Delsarte–Yudin bounds for 19 particles on the sphere S³ with the dome-shaped repulsion max(0, 1 − (r/1.7)²)²

N = 19 classical particles lie on the unit sphere in ℝ⁴, and r is the chord between two. The energy E sums max(0, 1 − (r/1.7)²)² over all 171 pairs, and E₀ is its minimum. Particles may coincide.

Bounds are rounded outwards (lower ones down, upper ones up). Gaps and the slack on the trial come from the printed bounds, and shares of the slack are rounded so that they add up.

Write max(0, 1 − (r/1.7)²)² as f(t), with t = x·y = 1 − r²/2. The zonal polynomials of S³ are P₁ = t, P₂ = (4t² − 1)/3, P₃ = 2t³ − t, P₄ = (16t⁴ − 12t² + 1)/5, P₅ = (16t⁵ − 16t³ + 3t)/3, … By the addition theorem, each structure factor S_k = 1 + (2/19) Σ_pairs P_k(t) is a sum of squares. For h = Σ c_k P_k,
E = 180.5 c₀ − 9.5 h(1) + Σ_pairs (f − h) + 9.5 Σ_(k≥1) c_k S_k,
so E₀ ≥ 180.5 c₀ − 9.5 h(1) if h ≤ f and c₁, c₂, … ≥ 0. Numerically f = 0.207 + 0.452 P₁ + 0.318 P₂ + 0.0429 P₃ − 0.0298 P₄ + 0.0105 P₅ + 0.00405 P₆ + … The negative P₄ term rules out h = f.

Linear programs find h, and interval arithmetic proves h ≤ f. The dual optimum (uncertified) gives a particle w partners at each contact point t, and its first negative S_k shows the least degree worth trying next.
degree | t (w) with w ≥ 0.01 | f(t) | lower bound | next S_k ≤ −0.002 (k ≤ 20) | seconds
1 | −0.056 (18) | 0.072 | 12.4 | S₂ = −4.9 | 0.06
2 | −1 (3.4), 0.162 (14.6) | 0, 0.176 | 24.51 | S₃ = −4.6 | 0.05
3 | −1 (2.4), 0 (14.3), 1 (1.4) | 0, 0.095, 1 | 25.901 | – | 0.05

The best of 300 descents puts the particles on 11 sites, to within r = 0.02: 8 sites holding 2 and 3 sites holding 1. Between sites t runs from −0.988 to 0.983. Its S_k start 0.015, 0.047, 0.42, 7.1, 0.25, 2.4. Its verified energy gives 25.901 ≤ E₀ ≤ 26.366. Random positions average 35.329, so the correlation energy (the amount that the upper bound saves) is 8.963. Relative to the correlation energy, the gap is 156% at degree 1, 21% at 2 and 5.2% at 3.

A short certificate is exactly
h = 0.1959 + 0.463 P₁ + 0.304 P₂ + 0.037 P₃,
with h ≤ f proved on 11 subintervals. It has h(1) = 0.9999 against f(1) = 1, so E₀ ≥ 25.860. Its slack on the trial is 0.506. From unrounded values, the S_k supply 69.3% of that, including S₁ (13.0%), S₂ (27.0%) and S₃ (29.3%). The table shares out the rest, assigning the trial's pairs to the nearest local minimum of f − h.
t | P₁, P₂, P₃ | f | h | pairs | share of slack
−1 | −1, 1, −1 | 0 | −0.0001 | 22 | 10.1%
−0.002 | −0.002, −0.333, 0.002 | 0.0940 | 0.0937 | 135 | 18.9%
1 | 1, 1, 1 | 1.0000 | 0.9999 | 14 | 1.7%

The same h gives E₀ ≥ 0.09795N² − 0.49995N for every N.
N | lower | trial's sites × occupancy | upper
17 | 19.808 | 8×2 + 1×1 | 20.108
18 | 22.736 | 8×2 + 2×1 | 23.194
19 | 25.860 | 8×2 + 3×1 | 26.366
20 | 29.181 | 4×3 + 4×2 | 29.624
21 | 32.697 | 5×3 + 3×2 | 33.179

Must particles come close? If all pairs have r ≥ r₀, h ≤ f is only needed there, and degree 20 gives E ≥ 26.159 for r₀ = 0.4, E ≥ 26.362 for r₀ = 0.5 and E ≥ 26.605 for r₀ = 0.6. The last exceeds the upper bound, so every ground state has a pair with r < 0.6.